How much charge puts LiH³⁺'s 3dδ level at −0.72?

An electron in ℝ³ has H = −½Δ − λ(3/r_A + 1/r_B) in atomic units, with A and B fixed 2.5 apart. 3dδ is the lowest level with axial angular momentum 2. We enclose the coupling λ at which its energy is −0.72.

Bounds are rounded outwards (lower ones down, upper ones up), and the denominator ⟨P·WP⟩ is rounded down. Gaps come from the printed bounds.

Put ξ = (r_A+r_B)/2.5, η = (r_B−r_A)/2.5 and ψ = (x+iy)²e^(−1.5ξ)P(ξ,η), with AB along z. Times 2r_Ar_B, the equation becomes LP = λWP, with W = 10ξ + 5η ≥ 5 and
LP = −(ξ²−1)(P_ξξ − 3P_ξ) − 6ξ(P_ξ − 1.5P) − (1−η²)(P_ηη − 2.25P) + 6ηP_η.
L is symmetric for the weight [(ξ²−1)(1−η²)]²e^(−3ξ), under which ξ and η are independent, with ⟨ξ⟩ = 47/21, ⟨ξ²⟩ = 115/21, ⟨η²⟩ = 1/7, ⟨η⁴⟩ = 1/21, ⟨η⁶⟩ = 5/231 and ⟨η⁸⟩ = 5/429.

λ is the lowest eigenvalue of this problem, and Temple's bound needs a floor ρ under the second. The values of 1/λ are the eigenvalues of the attraction relative to −½Δ + 0.72. For one charge Z they are (5/6)Z times 1/3 (once), 1/4, 1/5, …, from hydrogen's levels at m = 2. By Weyl's inequality, the sum's second is at most A's second plus B's first. So 1/λ₂ ≤ (5/2)(1/4) + (5/6)(1/3), and ρ = 72/65 will do. Adding the two top ones already gives λ ≥ 9/10.

L acts as
L(1) = 2.25 + 9ξ − 2.25η²,
L(η) = 8.25η + 9ξη − 2.25η³,
L(η²) = −2 + 16.25η² + 9ξη² − 2.25η⁴,
so P = 2 + 2η + η² has LP = 2.5 + 18ξ + 16.5η + 18ξη + 11.75η² + 9ξη² − 4.5η³ − 2.25η⁴ and WP = 20ξ + 10η + 20ξη + 10η² + 10ξη² + 5η³.
Then ⟨P·LP⟩/⟨P·WP⟩ ≈ 117.848/122.834, the mean, is between 0.9594 and 0.9595, so λ ≤ 0.9595. The residual f = LP − 0.96WP is
2.5 − 1.2ξ + 6.9η − 1.2ξη + 2.15η² − 0.6ξη² − 9.3η³ − 2.25η⁴.
Averaged over η, f² is about 9.8818 − 8.2758ξ + 1.8686ξ², and its exact coefficients give ⟨f²⟩ ≤ 1.60. The variance is at most ⟨f²/W⟩/⟨P·WP⟩, and W ≥ 5 puts that under 1.60/(5×122.834) ≤ 0.00261. Temple's bound, mean − variance/(ρ − mean), is λ ≥ 0.9594 − 0.00261/(72/65 − 0.9595) ≥ 0.941.

Goerisch's device recovers what W ≥ 5 wastes: for any polynomial w, ⟨f²/W⟩ ≤ 2⟨fw⟩ − ⟨Ww²⟩ + ⟨(f−Ww)²⟩/5. From 0.320 at w = 0, the best w of degrees (0,1) in ξ and η gives 0.270 (λ ≥ 0.9445), (1,2) gives 0.157 (λ ≥ 0.9507), (1,4) gives 0.0848 (λ ≥ 0.9547), (2,6) gives 0.0710 (λ ≥ 0.9554) and (4,8) gives 0.0683 (λ ≥ 0.9556).

At w = 0, dropping any term but the 2 from 2 + 2η + η² leaves [0.618, 0.988] without 2η and [0.868, 0.964] without η².

Lehmann's method maximizes Temple's bound over all P of given degrees in ξ and η, still with ρ = 72/65. The small w has the same degrees as P, and the large w, which the gap refers to, one more in ξ and two more in η. Each row raises whichever degree turns out to help more.
degrees | λ ≥ (small w) | λ ≥ (large w) | λ ≤ | gap/λ | time
(0,0) | 0.704 | 0.909 | 0.987 | 8.1% | 2 ms
(0,1) | 0.915 | 0.947 | 0.963 | 1.7% | 3 ms
(0,2) | 0.9469 | 0.9552 | 0.9592 | 0.42% | 5 ms
(1,2) | 0.9550 | 0.9572 | 0.9585 | 0.14% | 10 ms
(1,3) | 0.95753 | 0.95800 | 0.95826 | 0.027% | 30 ms
(2,3) | 0.957989 | 0.958154 | 0.958232 | 0.0081% | 60 ms
(2,4) | 0.958153 | 0.958199 | 0.958228 | 0.0030% | 90 ms
(3,4) | 0.9582095 | 0.9582196 | 0.9582254 | 0.00061% | 0.2 s
(4,4) | 0.9582179 | 0.9582228 | 0.9582252 | 0.00025% | 0.2 s

By scaling, charges 3 and 1 at the distance 2.5λ have the energy (−0.72)/λ². By the virial theorem, distance times energy falls as they part, so LiH³⁺ at 2.5 has 3dδ below (−0.72)/0.958226 ≤ −0.7513.